Raising a lower bound with T1 and T2 operators, a few at a time: two lone pairs and two unpaired electrons of FeO₄²⁻ with its Fe–O5 bond stretched to 2.55 Å

FeO₄²⁻, tetrahedral at the metal, with its Fe–O5 bond stretched from 1.65 to 2.55 Å. We keep 6 electrons in 6 localized ROHF/def2-SVP orbitals of the triplet, and freeze the other 54. Filled in the mean field: 1 = p(O5), 2 = p′(O5). Half filled: 3 = pz(O4), 4 = pz(O5). Empty: 5 = outer σ(Fe–O5), 6 = outer p(O5). Outer orbitals lie beyond the valence shells.

Let a_p and b_p remove an up and a down electron from orbital p, and E_pq = a_p†a_q + b_p†b_q. Then H = Σ h_pq E_pq + ½ Σ (pq|rs) (E_pq E_rs − δ_qr E_ps) is defined by these rounded integrals, with h_pq = h_qp and (pq|rs) = (qp|rs) = (rs|pq). Any others are set to zero. That can drop small repulsion integrals, apart from their mean field, which we add to h. With that and the rounding, this H is only a model of the active space. Energies are in millihartree.
h11 = −2748, h22 = −2829, h33 = −1003, h44 = −2877, h55 = −1289, h66 = −1394, h12 = −27, h15 = 607, h16 = 179, h25 = −165, h26 = 672, h34 = −2, h56 = −7
(11|11) = 678, (11|22) = 638, (11|33) = 162, (11|44) = 650, (11|55) = 492, (11|66) = 550, (22|22) = 740, (22|33) = 151, (22|44) = 681, (22|55) = 473, (22|66) = 614, (33|33) = 747, (33|44) = 151, (33|55) = 184, (33|66) = 162, (44|44) = 771, (44|55) = 478, (44|66) = 578, (55|55) = 400, (55|66) = 424, (66|66) = 551
(12|12) = 35, (14|14) = 35, (15|15) = 113, (16|16) = 26, (24|24) = 37, (25|25) = 20, (26|26) = 142, (45|45) = 13, (46|46) = 16, (56|56) = 19
(11|12) = 8, (11|15) = −157, (11|16) = −47, (11|25) = 36, (11|26) = −157, (11|56) = 13, (22|12) = 10, (22|15) = −155, (22|16) = −49, (22|25) = 47, (22|26) = −193, (22|56) = −9, (33|15) = 9, (33|16) = 5, (33|34) = −2, (33|56) = 4, (44|12) = 9, (44|15) = −163, (44|16) = −49, (44|25) = 44, (44|26) = −180, (44|56) = 2, (55|12) = −6, (55|15) = −101, (55|16) = −30, (55|25) = 27, (55|26) = −109, (66|12) = 19, (66|15) = −123, (66|16) = −42, (66|25) = 33, (66|26) = −153
(12|15) = −3, (12|16) = −9, (12|25) = −9, (12|26) = −8, (12|56) = 19, (14|45) = −12, (14|46) = −3, (15|16) = 30, (15|25) = −27, (15|26) = 97, (15|56) = −2, (16|25) = 6, (16|26) = 34, (16|56) = −4, (24|45) = 3, (24|46) = −12, (25|26) = −30, (25|56) = −6

E₀ is the lowest energy of this finite-basis H for 6 electrons with total spin 1. ⟨H⟩ is linear in the moments γ_pq = ⟨E_pq⟩ and Γ(pq|rs) = ⟨E_pq E_rs⟩ − δ_qr γ_ps, the spin-free one- and two-electron reduced density matrices (RDMs). As H is real, we can take the state to be real, with γ_pq = γ_qp and Γ(pq|rs) = Γ(rs|pq) = Γ(qp|sr). Minimizing ⟨H⟩ over all values of the moments that meet a chosen set of necessary conditions is a semidefinite program, and gives a lower bound (the variational 2-RDM method, or bootstrap).

Our operators are the excitations E_pq, the triplet excitations M_pq = √6 b_p†a_q, the singlet pairs S_pq = b_q a_p + b_p a_q, the triplet pairs T_pq = √6 a_q a_p, the hole pairs S† and T†, and c_p = √2 a_p and c†. The square roots only clear fractions. Averaging a state over all directions of its spin leaves γ and Γ unchanged, so we always do so, for trial states too. Then γ and Γ determine the averages of our operators' products, through ⟨a_p†a_q⟩ = γ_pq/2, ⟨a_p†b_r†b_s a_q⟩ = [2Γ(pq|rs) + Γ(ps|rq)]/6 and ⟨a_p†a_r†a_s a_q⟩ = [Γ(pq|rs) − Γ(ps|rq)]/6, and the same with a and b exchanged.

The N-representability conditions that we impose are:
- Sum rules, two for the number of electrons and one for the total spin: Σ γ_pp = 6, Σ_r Γ(pq|rr) = 5γ_pq and Σ Γ(pq|qp) = −10.
- The square O†O has ⟨O†O⟩ ≥ 0 for every real combination O of the operators in a chosen basis, so that their moment matrix ⟨A†B⟩ is positive semidefinite. It has a block for each type of operator, and the constant 1 counts as type E. Complete blocks give the P (S, T), Q (S†, T†) and G (E, M) conditions.

For a cubic operator O, the three-body terms cancel in the anticommutator {O†, O} = O†O + OO†, which we take as its square. So ⟨{O†, O}⟩ ≥ 0 is one more condition on the same moments (Erdahl). Cubic operators in the basis get blocks of their own, with entries ⟨{A†, B}⟩. The blocks Ec and Ma hold the products E_pq c_r (spin 1/2) and M_pq a_r (spin 3/2), and if complete they give the T2 condition. Sc and Ta hold S_pq c_r (spin 1/2) and T_pq a_r (spin 3/2), and give T1. Not all are independent, as S_pq c_r + S_qr c_p + S_rp c_q = 0.

This H is small enough to diagonalize, so we do that first. To make a trial state, we take the main kets of the exact lowest state, and optimize and round their amplitudes. This trial state, which we don't normalize, gives an upper bound. In its kets, pq creates the singlet pair a_p†b_q† + a_q†b_p†, pp creates a_p†b_p†, and a lone p creates a_p†.
ψ = 1000|11 22 3 4⟩ − 59|11 66 3 4⟩ − 58|22 55 3 4⟩ − 35|15 26 3 4⟩ + 15|22 45 1 3⟩ + 14|11 56 3 4⟩ − 14|12 55 3 4⟩ + 14|12 66 3 4⟩ + 13|11 46 2 3⟩ − 13|22 56 3 4⟩ − 11|11 55 3 4⟩ − 11|22 66 3 4⟩ + 8|55 66 3 4⟩ + 6|12 56 3 4⟩ − 4|11 26 3 4⟩ − 4|11 45 2 3⟩ + 3|26 55 3 4⟩ + 2|15 66 3 4⟩
Its energy is U ≈ −7800.428, and its correlation energy, counted from its first ket, is 33. The orbitals hold 1.99, 1.99, 1.00, 1.00, 0.01 and 0.01 electrons. By the gap we mean U minus the lower bound, and by a gain or loss a rise or fall of the lower bound. We also use E₀ to judge our progress and decide when to stop.

We start with every linear and quadratic operator in the basis. The bound is then −7803.67.

At each step we look for single operators or small groups that would rule out the current minimizer, and shortlist them, mainly by cheap estimates that use ψ. We try each candidate by solving again, and keep the one that raises the bound most per operator. Those that we show or work through are picked afterwards: the winner, and a sample that favours large gains and violations. Choices are made before rounding, and ties or very near ties are broken arbitrarily. Gains, losses and computed bounds follow from the rounded gaps, so a very small gain or loss shows as zero. Moments, matrix entries, weights and other diagnostics are each rounded from unrounded values, so they can disagree in the last digits, or show as zero when small. Numbers are computed in floating point unless they are called proved. Proved bounds are rounded outwards, and the windows between them come from the printed numbers, as do percentages. By the minimizer we mean the optimal moments, taken near their analytic centre if they aren't unique.

In tables, O combines the new operators, and perhaps some already in the basis, so that its square has a negative average at the minimizer.

Step 1, showing only what we keep:
step | gap | add | O | ⟨{O†, O}⟩ | in ψ | gain
1 | 3.24 | S33c5 | S33c5 | −0.026 | 0 | 0.48

The dual solution is a certificate: it writes ⟨H⟩ as the bound plus nonnegative terms, such as weighted squares. A term's slack is its value in ψ, so the slacks add up to the gap and show where the bound, or ψ, falls short. In a tight certificate, an operator's square can therefore have a large weight only if the operator nearly annihilates ψ. A certificate's split into squares isn't unique, so squares that we quote in different places can come from different splits.

Step 2. The gap is 2.762. We try 30 candidates, and show 4.
Slack in each block or other part of the certificate, leaving out any that rounds to zero: E 0.64, M 0.71, S 0.03, S† 0.69, T 0.69.
Gains from some candidates: E23c3 → 0.064; E31c5 and E35c1 → 0.000; M61a6 and M62a5 → 0.204; S24c6, S46c2 and S66c4 → 0.182.
A larger group can help where its members can't. So when progress is slow, we may also add many of a block's operators at once, and repeatedly drop those that the certificate needs least. Of the groups along the way that are small enough for one step (never over 14) and keep over 15% of the gain that the pruning starts with, we take the one that gains most per operator. Blocks that are hardly violated or lack fewer than four operators are left out. A dash means that the operators added gain too little to be worth pruning, or that pruning left no such group. In blocks Ec, Ma and Sc the pruning starts from only 64 of the missing operators.
block | lowest eigenvalue if complete | missing operators | gain from all | group left by pruning | its gain | per operator
Ec | −0.029 | 216 | 1.217 | – | – | –
Ma | −0.012 | 90 | 0.878 | M51a6, M52a5, M61a5, M62a6 | 0.466 | 0.117
Sc | −0.031 | 89 | 1.721 | S11c4, S11c6, S14c5, S15c2, S24c6, S33c6, S45c1, S46c2, S55c4, S66c4 | 0.626 | 0.063
Ta | −0.00071 | 20 | 0.001 | – | – | –
We keep M51a6, M52a5, M61a5 and M62a6.

Steps 3 to 6, showing only what we keep:
step | gap | add | O | ⟨{O†, O}⟩ | in ψ | gain
3 | 2.296 | M44a6 | M52a5 + 0.7 M51a6 + 0.7 M62a6 + 0.05 M44a6 | −0.0070 | 0.0045 | 0.095
4 | 2.201 | M11a2 | M11a2 + 0.5 M51a6 | −0.0042 | 0.0028 | 0.073
5 | 2.128 | S33c6 | S33c6 | −0.0086 | 0 | 0.064
6 | 2.064 | M44a5, M51a5, M61a6 | M51a5 − 0.2 M52a5 + 0.2 M61a6 + 0.05 M44a5 | −0.0011 | 0.0041 | 0.153

Step 7. The gap is 1.911. We try 31 candidates, and show 6.
Terms with most slack, taking at most one from each block: the square of S14† − S24† − 0.07 S45† + 0.04 S46† with weight 18 has 0.31; the square of M62a6 + 0.47 M51a5 − 0.41 M61a5 + 0.35 M52a5 + … with weight 85 has 0.26.
Gains from some candidates: E31c6 and E35c2 → 0.001; E32c6 and E36c2 → 0.001; E36c2 → 0.000; M21a2 → 0.032; M62a5 → 0.034; S24c6 → 0.015.
We again add many operators at once and prune them. In blocks Ec, Ma and Sc the pruning starts from only 64 of the missing operators.
block | lowest eigenvalue if complete | missing operators | gain from all | group left by pruning | its gain | per operator
Ec | −0.030 | 216 | 0.852 | – | – | –
Ma | −0.0018 | 81 | 0.097 | M21a2, M52a6, M62a5 | 0.061 | 0.020
Sc | −0.029 | 88 | 0.963 | S11c4, S11c5, S14c5, S22c4, S22c5, S24c6, S26c1, S45c1, S46c2, S55c4 | 0.481 | 0.048
We keep S11c4, S11c5, S14c5, S22c4, S22c5, S24c6, S26c1, S45c1, S46c2 and S55c4.

Step 8, showing only what we keep:
step | gap | add | O | ⟨{O†, O}⟩ | in ψ | gain
8 | 1.430 | M62a5 | M61a6 + 0.7 M62a5 − 0.4 M51a6 − 0.4 M52a5 + 0.03 M44a5 | −0.0023 | 0.0024 | 0.076

Step 9. The gap is 1.354. We try 31 candidates, and show 6.
Terms with most slack: the square of M51a5 + 0.61 M61a6 − 0.51 M62a6 − 0.49 M52a5 + … with weight 56 has 0.34; the square of S24c6 − 0.99 S14c5 − 0.44 S46c2 + 0.38 S45c1 + … with weight 13 has 0.19; the square of E26 + 0.81 E15 − 0.5 E22 + 2.37 + … with weight 346 has 0.18.
Gains from some candidates: E31c5 and E35c1 → 0.001; S13c5 and S35c1 → 0.001; S22c6 → 0.007; S66c4 → 0.047; T14a5 and T24a6 → 0.049; T14a6 and T24a5 → 0.072.
We again add many operators at once and prune them. In blocks Ec, Ma and Sc the pruning starts from only 64 of the missing operators.
block | lowest eigenvalue if complete | missing operators | gain from all | group left by pruning | its gain | per operator
Ec | −0.028 | 216 | 0.568 | – | – | –
Ma | −0.012 | 80 | 0.066 | – | – | –
Sc | −0.028 | 78 | 0.408 | S14c6, S22c6, S24c5, S66c4 | 0.103 | 0.026
Ta | −0.010 | 20 | 0.205 | T14a5, T14a6, T24a5, T24a6 | 0.182 | 0.046
We keep S66c4, which takes three electrons from pz(O5) and outer p(O5).

If a square averages to −v at the minimizer, forcing it up to zero should raise the bound by about kv²/2, where k is its stiffness. A new operator often gains more than that, since it allows other squares too. One extra solve gives the stiffness of every square: 1/k = gᵀ(∇²Φ)⁻¹g, where g is the gradient of that average with respect to the independent moments, and Φ = −μ Σ log det is the interior-point solver's barrier, summed over the blocks and scalar inequalities, at the central path's point with μ = gap/200.

Step 10. The gap is 1.307. We try 30 candidates, and show 10.
Slack by part: E 0.26, S 0.06, S† 0.02, T 0.13, Ma 0.61, Sc 0.23.
(a) The minimizer has γ44 = 1.012 (1.000 in ψ). For A = T14a6 and B = T24a5,
⟨{A†, A}⟩ = 6 − 3γ11 − 3γ44 − 3γ66 + Γ(11|44) + Γ(11|66) − Γ(14|41) − Γ(16|61) + Γ(44|66) − Γ(46|64) = 0.027
⟨{A†, B}⟩ = Γ(12|65) − Γ(15|62) = −0.0327, ⟨{B†, B}⟩ = 6 − 3γ22 − 3γ44 − 3γ55 + Γ(22|44) + Γ(22|55) − Γ(24|42) − Γ(25|52) + Γ(44|55) − Γ(45|54) = 0.027
So O = A + B has ⟨{O†, O}⟩ = −0.011, against 0.0038 in ψ.
Adding T14a6 and T24a5 would give the enlarged matrix the lowest eigenvalue −0.0057, whose eigenvector's square has stiffness 5600, which suggests a gain of 0.091. They gain 0.090, though neither helps alone.
(b) The minimizer has γ44 = 1.012 (1.000 in ψ). For A = S24c6, B = S46c1, C = S45c1 and D = S66c4,
⟨{A†, A}⟩ = 4 − 2γ22 − 2γ44 − 2γ66 + 2Γ(22|44) + Γ(22|66) + 2Γ(24|42) + Γ(44|66) = 0.00548
⟨{A†, B}⟩ = γ12 − Γ(12|44) − Γ(14|42) + Γ(16|62) = 0.00830, ⟨{B†, B}⟩ = 4 − 2γ11 − 2γ44 − 2γ66 + Γ(11|44) + Γ(11|66) + 2Γ(44|66) + 2Γ(46|64) = 0.0299
⟨{A†, C}⟩ = Γ(16|52) = −0.0022, ⟨{B†, C}⟩ = −2γ56 + Γ(11|56) + 2Γ(44|56) + 2Γ(45|64) = 0.0110, ⟨{C†, C}⟩ = 4 − 2γ11 − 2γ44 − 2γ55 + Γ(11|44) + Γ(11|55) + 2Γ(44|55) + 2Γ(45|54) = 0.0209
⟨{A†, D}⟩ = 2γ26 − 2Γ(24|46) − 2Γ(26|44) − 2Γ(26|66) = −0.083, ⟨{B†, D}⟩ = 2γ16 + 2Γ(14|46) − 2Γ(16|66) = 0.043, ⟨{C†, D}⟩ = −2Γ(16|56) = 0.000, ⟨{D†, D}⟩ = 8 − 4γ44 − 8γ66 + 4Γ(44|66) + 4Γ(66|66) = 3.94
So O = A − 0.4B + 0.3C + 0.03D has ⟨{O†, O}⟩ = −0.00092, against 0.010 in ψ.
Adding S46c1 would give eigenvalue −0.0045 and stiffness 690, so we expect 0.007. It gains 0.000.
(c) The minimizer has Γ(11|11) = 1.968 (1.978 in ψ). For A = S11c5 and B = S11c6,
⟨{A†, A}⟩ = 8 − 8γ11 − 4γ55 + 4Γ(11|11) + 4Γ(11|55) = 0.0008
⟨{A†, B}⟩ = −4γ56 + 4Γ(11|56) = −0.018, ⟨{B†, B}⟩ = 8 − 8γ11 − 4γ66 + 4Γ(11|11) + 4Γ(11|66) = 0.055
So O = A + 0.3B has ⟨{O†, O}⟩ = −0.0051, against 0.0010 in ψ.
Adding S11c6 would give eigenvalue −0.0054 and stiffness 2800, so we expect 0.041. It gains 0.036.
Gains from other candidates: E31c5 → 0.000; E31c5 and E35c1 → 0.001; M21a2 → 0.027; S12c4 → 0.021; S13c5 and S35c1 → 0.001; S55c6 → 0.010; T14a5 and T24a6 → 0.064.
We keep T14a6 and T24a5. Since T14a6 takes an electron from the nearly empty outer p(O5), and its adjoint puts an electron into the nearly full p(O5), both nearly annihilate ψ, and its square averages to only 0.033 there. The new certificate has T14a6 in the square of T24a5 + 0.97 T14a6, with weight 23.

Step 11. The gap is 1.217. We try 30 candidates, and show 11.
(a) For A = S11c5 and B = S12c5,
⟨{A†, A}⟩ = 8 − 8γ11 − 4γ55 + 4Γ(11|11) + 4Γ(11|55) = 0.0013
⟨{A†, B}⟩ = −4γ12 + 4Γ(11|12) + 2Γ(12|55) = 0.0100, ⟨{B†, B}⟩ = 4 − 2γ11 − 2γ22 − 2γ55 + 2Γ(11|22) + Γ(11|55) + 2Γ(12|21) + Γ(22|55) = 0.012
So O = A − 0.6B has ⟨{O†, O}⟩ = −0.0064, against 0.00013 in ψ.
Adding S12c5 would give eigenvalue −0.0048 and stiffness 5700, so we expect 0.066. It gains 0.038.
(b) The minimizer has Γ(13|31) = −1.000 (−0.993 in ψ; coefficient 0 in ⟨H⟩) and Γ(35|53) = −0.015 (−0.007 in ψ; coefficient 0 in ⟨H⟩). For A = E31c5 and B = E35c1,
⟨{A†, A}⟩ = 2γ33 + Γ(11|55) + 2Γ(13|31) − Γ(33|55) = −0.007
⟨{A†, B}⟩ = −γ33 − Γ(13|31) + Γ(15|51) − Γ(35|53) = 0.019, ⟨{B†, B}⟩ = 2γ33 − Γ(11|33) + Γ(11|55) + 2Γ(35|53) = −0.005
So O = A − 0.9B has ⟨{O†, O}⟩ = −0.045, against 0.0062 in ψ.
Adding E31c5 and E35c1 would give eigenvalue −0.025 and stiffness 83, so we expect 0.026. They gain 0.001.
(c) For A = S11c5 and B = S11c6,
⟨{A†, A}⟩ = 8 − 8γ11 − 4γ55 + 4Γ(11|11) + 4Γ(11|55) = 0.0013
⟨{A†, B}⟩ = −4γ56 + 4Γ(11|56) = −0.018, ⟨{B†, B}⟩ = 8 − 8γ11 − 4γ66 + 4Γ(11|11) + 4Γ(11|66) = 0.059
So O = A + 0.3B has ⟨{O†, O}⟩ = −0.0042, against 0.0010 in ψ.
Adding S11c6 would give eigenvalue −0.0051 and stiffness 6300, so we expect 0.082. It gains 0.044.
Gains from other candidates: E31c5 → 0.000; E32c6 → 0.000; E32c6 and E36c2 → 0.001; M52a6 → 0.009; S22c6 → 0.008; S55c6 → 0.008; S56c4 → 0.035; T14a5 → 0.000.
We keep S11c6, which takes three electrons from p(O5) and outer p(O5). Since S11c6 takes an electron from the nearly empty outer p(O5), and its adjoint puts an electron into the nearly full p(O5), both nearly annihilate ψ, and its square averages to only 0.058 there. The new certificate has S11c6 in the square of S26c1 − 0.98 S11c5 − 0.46 S22c5 − 0.26 S11c6 + …, with weight 12, and its cross terms with S11c6 supply 25 of the coefficient 26 of Γ(11|56) in ⟨H⟩.

Step 12. The gap is 1.173. We try 34 candidates, and show 7.
Gains from some candidates: E31c5 and E35c1 → 0.001; E32c6 and E36c2 → 0.001; M31a3 → 0.001; S12c5 → 0.013; S25c1 → 0.023; S45c6 → 0.013; S56c4 → 0.031.
We again add many operators at once and prune them. In blocks Ec, Ma and Sc the pruning starts from only 64 of the missing operators.
block | lowest eigenvalue if complete | missing operators | gain from all | group left by pruning | its gain | per operator
Ec | −0.029 | 216 | 0.487 | – | – | –
Ma | −0.011 | 80 | 0.044 | – | – | –
Sc | −0.029 | 76 | 0.329 | S14c6, S24c5, S33c4 | 0.136 | 0.045
Ta | −0.0082 | 18 | 0.156 | T14a5, T24a6 | 0.125 | 0.063
We keep T14a5 and T24a6.

Step 13. The gap is 1.048. We try 30 candidates, and show 12.
(a) The minimizer has γ44 = 1.009 (1.000 in ψ). For A = S24c6, B = S46c2, C = S24c5 and D = S22c4,
⟨{A†, A}⟩ = 4 − 2γ22 − 2γ44 − 2γ66 + 2Γ(22|44) + Γ(22|66) + 2Γ(24|42) + Γ(44|66) = 0.0065
⟨{A†, B}⟩ = −2 + γ22 + γ44 + γ66 − Γ(22|44) − Γ(24|42) + Γ(26|62) − Γ(44|66) − Γ(46|64) = 0.0026, ⟨{B†, B}⟩ = 4 − 2γ22 − 2γ44 − 2γ66 + Γ(22|44) + Γ(22|66) + 2Γ(44|66) + 2Γ(46|64) = 0.0113
⟨{A†, C}⟩ = −2γ56 + Γ(22|56) + Γ(44|56) = 0.0043, ⟨{B†, C}⟩ = γ56 + Γ(25|62) − Γ(44|56) − Γ(45|64) = −0.0086, ⟨{C†, C}⟩ = 4 − 2γ22 − 2γ44 − 2γ55 + 2Γ(22|44) + Γ(22|55) + 2Γ(24|42) + Γ(44|55) = 0.0195
⟨{A†, D}⟩ = 2γ26 − 2Γ(22|26) + 2Γ(24|46) = 0.063, ⟨{B†, D}⟩ = 2γ26 − 2Γ(22|26) − 2Γ(24|46) − 2Γ(26|44) = −0.071, ⟨{C†, D}⟩ = 2γ25 − 2Γ(22|25) + 2Γ(24|45) = −0.075, ⟨{D†, D}⟩ = 8 − 8γ22 − 4γ44 + 4Γ(22|22) + 4Γ(22|44) = 3.96
So O = A − 0.9B − 0.7C − 0.05D has ⟨{O†, O}⟩ = −0.0044, against 0.010 in ψ.
Adding S24c5 would give eigenvalue −0.0040 and stiffness 5800, so we expect 0.046. It gains 0.060.
(b) The minimizer has γ44 = 1.009 (1.000 in ψ). For A = S33c4,
⟨{A†, A}⟩ = 8 − 8γ33 − 4γ44 + 4Γ(33|33) + 4Γ(33|44) = −0.0049
So O = A has ⟨{O†, O}⟩ = −0.0049, against 0 in ψ.
Adding S33c4 would give eigenvalue −0.0049 and stiffness 7200, so we expect 0.086. It gains 0.079.
(c) The minimizer has Γ(23|32) = −1.000 (−0.993 in ψ; coefficient 0 in ⟨H⟩) and Γ(36|63) = −0.015 (−0.007 in ψ; coefficient 0 in ⟨H⟩). For A = E32c6 and B = E36c2,
⟨{A†, A}⟩ = 2γ33 + Γ(22|66) + 2Γ(23|32) − Γ(33|66) = −0.007
⟨{A†, B}⟩ = −γ33 − Γ(23|32) + Γ(26|62) − Γ(36|63) = 0.019, ⟨{B†, B}⟩ = 2γ33 − Γ(22|33) + Γ(22|66) + 2Γ(36|63) = −0.002
So O = A − 0.9B has ⟨{O†, O}⟩ = −0.043, against 0.0061 in ψ.
Adding E32c6 and E36c2 would give eigenvalue −0.024 and stiffness 68, so we expect 0.020. They gain 0.001. The new minimizer satisfies this square mainly by moving Γ(23|32) from −0.9999 to −0.9930.
Gains from other candidates: E23c3 → 0.042; E31c5 and E35c1 → 0.001; E32c6 → 0.000; M21a2 → 0.029; S12c5 → 0.028; S15c2 → 0.029; S25c1 → 0.040; S56c4 → 0.065; T12a4 and T45a6 → 0.031.
We keep S33c4, which takes three electrons from pz(O4) and pz(O5).

Step 14. The gap is 0.969. We try 31 candidates, and show 9.
For A = S11c5 and B = S12c5,
⟨{A†, A}⟩ = 8 − 8γ11 − 4γ55 + 4Γ(11|11) + 4Γ(11|55) = 0.0068
⟨{A†, B}⟩ = −4γ12 + 4Γ(11|12) + 2Γ(12|55) = 0.0123, ⟨{B†, B}⟩ = 4 − 2γ11 − 2γ22 − 2γ55 + 2Γ(11|22) + Γ(11|55) + 2Γ(12|21) + Γ(22|55) = 0.0145
So O = A − 0.7B has ⟨{O†, O}⟩ = −0.0033, against 0.00020 in ψ.
Adding S12c5 would give eigenvalue −0.0026 and stiffness 4400, so we expect 0.015. It gains 0.010.
Other candidates:
add | lowest eigenvector of the enlarged matrix | eigenvalue −v | eigenvector's square in ψ | k | kv²/2 | gain
E32c5, E36c1 | 0.7 E32c5 − 0.7 E36c1 | −0.012 | 0.0030 | 260 | 0.019 | 0.005
E32c6, E36c2 | 0.7 E32c6 − 0.7 E36c2 | −0.026 | 0.0034 | 65 | 0.022 | 0.006
S56c4 | 0.6 S24c6 − 0.5 S14c5 − 0.5 S46c2 − 0.03 S56c4 + … | −0.0017 | 0.0039 | 28000 | 0.040 | 0.066
S12c4 | 0.6 S14c5 − 0.5 S24c6 − 0.5 S45c1 + 0.03 S12c4 + … | −0.0017 | 0.0040 | 28000 | 0.040 | 0.066
S14c6 | 0.7 S24c6 + 0.5 S14c6 − 0.5 S46c2 + 0.3 S14c5 + … | −0.0048 | 0.0027 | 1300 | 0.015 | 0.028
S24c5 | 0.7 S24c6 − 0.6 S46c2 − 0.4 S24c5 + 0.1 S14c5 + … | −0.0028 | 0.0029 | 13000 | 0.051 | 0.048
S46c1 | 0.8 S24c6 − 0.5 S46c2 − 0.3 S46c1 + 0.1 S14c5 + … | −0.0019 | 0.0022 | 9400 | 0.017 | 0.016
T45a6 | 0.7 T24a6 + 0.6 T14a5 − 0.3 T24a5 + 0.01 T45a6 + … | −0.00029 | 0.00044 | 180000 | 0.008 | 0.014
We keep S56c4, which takes three electrons from pz(O5), outer σ(Fe–O5) and outer p(O5).

Step 15. The gap is 0.903. We try 30 candidates, and show 7.
Slack by part: E 0.26, M 0.01, S 0.08, S† 0.01, T 0.02, Ma 0.24, Sc 0.27, Ta 0.01.
Gains from some candidates: E32c6 and E36c2 → 0.006; M11a5, M31a3 and M41a4 → 0.010; S12c4 → 0.020; S13c5 → 0.001; S13c5 and S35c1 → 0.006; S22c6 → 0.002; S24c5 → 0.033.
We again add many operators at once and prune them. In blocks Ec, Ma and Sc the pruning starts from only 64 of the missing operators.
block | lowest eigenvalue if complete | missing operators | gain from all | group left by pruning | its gain | per operator
Ec | −0.030 | 216 | 0.276 | – | – | –
Ma | −0.00068 | 80 | 0.033 | – | – | –
Sc | −0.030 | 74 | 0.246 | S14c6, S24c5 | 0.103 | 0.052
Ta | −0.0013 | 16 | 0.004 | – | – | –
We keep S14c6 and S24c5.

Step 16. The gap is 0.800. We try 31 candidates, and show 11.
(a) The minimizer has Γ(23|32) = −1.000 (−0.993 in ψ; coefficient 0 in ⟨H⟩) and Γ(36|63) = −0.015 (−0.007 in ψ; coefficient 0 in ⟨H⟩). For A = S23c6 and B = S36c2,
⟨{A†, A}⟩ = 4 − 2γ22 − 2γ33 − 2γ66 + 2Γ(22|33) + Γ(22|66) + 2Γ(23|32) + Γ(33|66) = −0.007
⟨{A†, B}⟩ = −2 + γ22 + γ33 + γ66 − Γ(22|33) − Γ(23|32) + Γ(26|62) − Γ(33|66) − Γ(36|63) = 0.019, ⟨{B†, B}⟩ = 4 − 2γ22 − 2γ33 − 2γ66 + Γ(22|33) + Γ(22|66) + 2Γ(33|66) + 2Γ(36|63) = −0.004
So O = A − 0.9B has ⟨{O†, O}⟩ = −0.044, against 0.0061 in ψ.
Adding S23c6 and S36c2 would give eigenvalue −0.025 and stiffness 64, so we expect 0.020. They gain 0.007, and separately they gain 0.002 and 0.001.
(b) The minimizer has Γ(23|32) = −1.000 (−0.993 in ψ; coefficient 0 in ⟨H⟩). For A = S23c6,
⟨{A†, A}⟩ = 4 − 2γ22 − 2γ33 − 2γ66 + 2Γ(22|33) + Γ(22|66) + 2Γ(23|32) + Γ(33|66) = −0.007
So O = A has ⟨{O†, O}⟩ = −0.0070, against 0.0078 in ψ.
Adding S23c6 would give eigenvalue −0.0081 and stiffness 91, so we expect 0.003. It gains 0.002. The new minimizer satisfies this square mainly by moving Γ(23|32) from −1.0004 to −0.9967.
(c) The minimizer has γ44 = 1.005 (1.000 in ψ) and Γ(34|44) = 0.005 (0.000 in ψ; coefficient 0 in ⟨H⟩). For A = S33c4 and B = S44c3,
⟨{A†, A}⟩ = 8 − 8γ33 − 4γ44 + 4Γ(33|33) + 4Γ(33|44) = 0
⟨{A†, B}⟩ = 4γ34 − 4Γ(33|34) − 4Γ(34|44) = −0.017, ⟨{B†, B}⟩ = 8 − 4γ33 − 8γ44 + 4Γ(33|44) + 4Γ(44|44) = 0.017
So O = A + 0.6B has ⟨{O†, O}⟩ = −0.014, against 0 in ψ.
Adding S44c3 would give eigenvalue −0.011 and stiffness 380, so we expect 0.023. It gains 0.029.
Gains from other candidates: E31c5 → 0.002; E32c6 → 0.002; E32c6 and E36c2 → 0.007; M21a2, M21a5 and M65a6 → 0.024; S12c6 → 0.014; S24c1 → 0.014; S35c1 → 0.001; S36c2 → 0.001.
We keep S44c3, which takes three electrons from pz(O4) and pz(O5).

Step 17. The gap is 0.771. We try 38 candidates, and show 6.
add | eigenvector | −v | in ψ | k | kv²/2 | gain
E32c6, E36c2 | 0.7 E32c6 − 0.7 E36c2 | −0.019 | 0.0033 | 54 | 0.010 | 0.001
M61a2 | 0.8 M62a6 + 0.4 M52a5 + 0.3 M61a6 + 0.008 M61a2 + … | −0.00035 | 0.0013 | 91000 | 0.006 | 0.013
S12c5 | 0.7 S11c5 − 0.6 S12c5 + 0.3 S26c1 − 0.2 S22c5 + … | −0.0023 | 0.00012 | 4300 | 0.011 | 0.012
S13c5, S35c1 | 0.7 S13c5 − 0.7 S35c1 + 0.08 S33c4 + … | −0.019 | 0.0034 | 56 | 0.010 | 0.002
S15c3 | 0.9 S33c4 − 0.4 S15c3 + 0.06 S45c1 + 0.06 S44c3 + … | −0.0043 | 0.0031 | 180 | 0.002 | 0.001
T45a6 | 0.7 T24a6 + 0.7 T14a5 − 0.3 T24a5 + 0.011 T45a6 + … | −0.00031 | 0.00050 | 130000 | 0.006 | 0.012
We keep M61a2, which takes two electrons from p(O5) and p′(O5) and puts one into outer p(O5).

Step 18. The gap is 0.758. We try 41 candidates, and show 8.
(a) For A = S11c5, B = S12c6, C = S22c5 and D = S11c6,
⟨{A†, A}⟩ = 8 − 8γ11 − 4γ55 + 4Γ(11|11) + 4Γ(11|55) = 0.00481
⟨{A†, B}⟩ = 2Γ(12|56) = 0.00003, ⟨{B†, B}⟩ = 4 − 2γ11 − 2γ22 − 2γ66 + 2Γ(11|22) + Γ(11|66) + 2Γ(12|21) + Γ(22|66) = 0.0138
⟨{A†, C}⟩ = 4Γ(12|12) = 0.00618, ⟨{B†, C}⟩ = 2Γ(12|65) = −0.0270, ⟨{C†, C}⟩ = 8 − 8γ22 − 4γ55 + 4Γ(22|22) + 4Γ(22|55) = 0.0600
⟨{A†, D}⟩ = −4γ56 + 4Γ(11|56) = −0.0153, ⟨{B†, D}⟩ = −4γ12 + 4Γ(11|12) + 2Γ(12|66) = −0.0059, ⟨{C†, D}⟩ = 0, ⟨{D†, D}⟩ = 8 − 8γ11 − 4γ66 + 4Γ(11|11) + 4Γ(11|66) = 0.056
So O = A − 0.6B − 0.4C + 0.2D has ⟨{O†, O}⟩ = −0.0010, against 0.00014 in ψ.
Adding S12c6 would give eigenvalue −0.00073 and stiffness 28000, so we expect 0.007. It gains 0.017.
(b) The minimizer has Γ(35|53) = −0.014 (−0.007 in ψ; coefficient 0 in ⟨H⟩) and Γ(13|31) = −0.999 (−0.993 in ψ; coefficient 0 in ⟨H⟩). For A = S13c5 and B = S35c1,
⟨{A†, A}⟩ = 4 − 2γ11 − 2γ33 − 2γ55 + 2Γ(11|33) + Γ(11|55) + 2Γ(13|31) + Γ(33|55) = −0.003
⟨{A†, B}⟩ = −2 + γ11 + γ33 + γ55 − Γ(11|33) − Γ(13|31) + Γ(15|51) − Γ(33|55) − Γ(35|53) = 0.016, ⟨{B†, B}⟩ = 4 − 2γ11 − 2γ33 − 2γ55 + Γ(11|33) + Γ(11|55) + 2Γ(33|55) + 2Γ(35|53) = −0.003
So O = A − B has ⟨{O†, O}⟩ = −0.038, against 0.0069 in ψ.
Adding S13c5 and S35c1 would give eigenvalue −0.019 and stiffness 55, so we expect 0.010. They gain 0.001, and separately they gain 0.000 and 0.000.
Gains from other candidates: E32c6 and E36c2 → 0.001; M21a2 → 0.011; S12c5 → 0.013; S15c2 → 0.009; S16c2 → 0.017; S25c1 → 0.013.
We keep S12c6, which takes three electrons from p(O5), p′(O5) and outer p(O5).

Steps 19 and 20, showing only what we keep:
step | gap | add | O | ⟨{O†, O}⟩ | in ψ | gain
19 | 0.741 | S24c1 | S14c5 − 0.9 S45c1 − 0.4 S24c5 + 0.035 S55c4 − 0.03 S11c4 − 0.023 S24c1 | −0.00031 | 0.0045 | 0.010
20 | 0.731 | M21a2 | M51a5 + 0.94 M61a6 + 0.6 M62a5 − 0.25 M52a5 − 0.2 M21a2 + 0.04 M44a5 | −0.00032 | 0.0020 | 0.011

At steps 3, 6 and 16 we also tried adding many operators at once and pruning them, but got no better small group. With 37 operators added, the bound is −7801.148 and the gap is 0.720. We stop here, after trying two more steps and undoing them, because they gain little per operator. The first one's best candidate, S45c6, would gain only 0.008. Adding many operators at once and pruning them gives no better small group.

To judge what completing one block would gain, we can add up kv²/2 over the negative eigenvectors that it would have at the last minimizer:
block | lowest eigenvalue | Σ kv²/2 | gain
Ec | −0.026 | 0.31 | 0.330
Ma | −0.0012 | 0.006 | 0.028
Sc | −0.025 | 0.089 | 0.066
Ta | −0.000086 | <0.001 | 0.004
Completing every cubic block would leave a gap of 0.331.

Call an orbital full if it holds over 1.5 electrons in ψ, empty if under 0.5, and otherwise half-full. This is what the bound loses when a whole class of operators is taken out of the basis, leaving aside the constant and any linear operators:
block | takes electrons from | puts them into | operators | loss
Ma | full, full | full | 2 | 0.043
Ma | empty, half-full | half-full | 2 | 0.103
Ma | empty, full | empty | 7 | 0.371
Ma | full, full | empty | 1 | 0.008
Sc | full, full, half-full | – | 3 | 0.257
Sc | empty, full, full | – | 5 | 0.072
Sc | empty, full, half-full | – | 6 | 1.087
Sc | half-full, half-full, half-full | – | 2 | 0.071
Sc | empty, half-full, half-full | – | 2 | 0.948
Sc | empty, empty, half-full | – | 3 | 0.257
Ta | empty, full, half-full | – | 4 | 0.482

The sum-of-squares certificate for the conditions that we chose, rounded to rational numbers and verified in exact arithmetic, proves E₀ ≥ −7801.148. These are some of its main squares:
weight | operator | slack
362 | E26 + 0.65 E15 − 0.47 E22 + 2.09 + … | 0.16
74 | T24a6 + 0.94 T14a5 + 0.27 T14a6 − 0.27 T24a5 | 0.01
64 | S26c1 − 0.47 S22c5 − 0.42 S11c5 + 0.24 S12c6 + … | 0.03
29 | M61a6 + 0.83 M51a5 + 0.62 M62a5 + 0.15 M61a5 + … | 0.05
28 | S24c6 − 0.89 S46c2 + 0.39 S14c5 − 0.35 S45c1 + … | 0.07
27 | M51a6 + 0.98 M52a5 + 0.58 M61a5 + 0.36 M11a2 + … | 0.06

With the trial state, we have proved −7801.148 ≤ E₀ ≤ −7800.427, a window of 0.721, or 2.2% of ψ's correlation energy. Our earlier diagonalization gave E₀ ≈ −7800.493, so the lower bound is off by 0.655 and the upper by 0.066.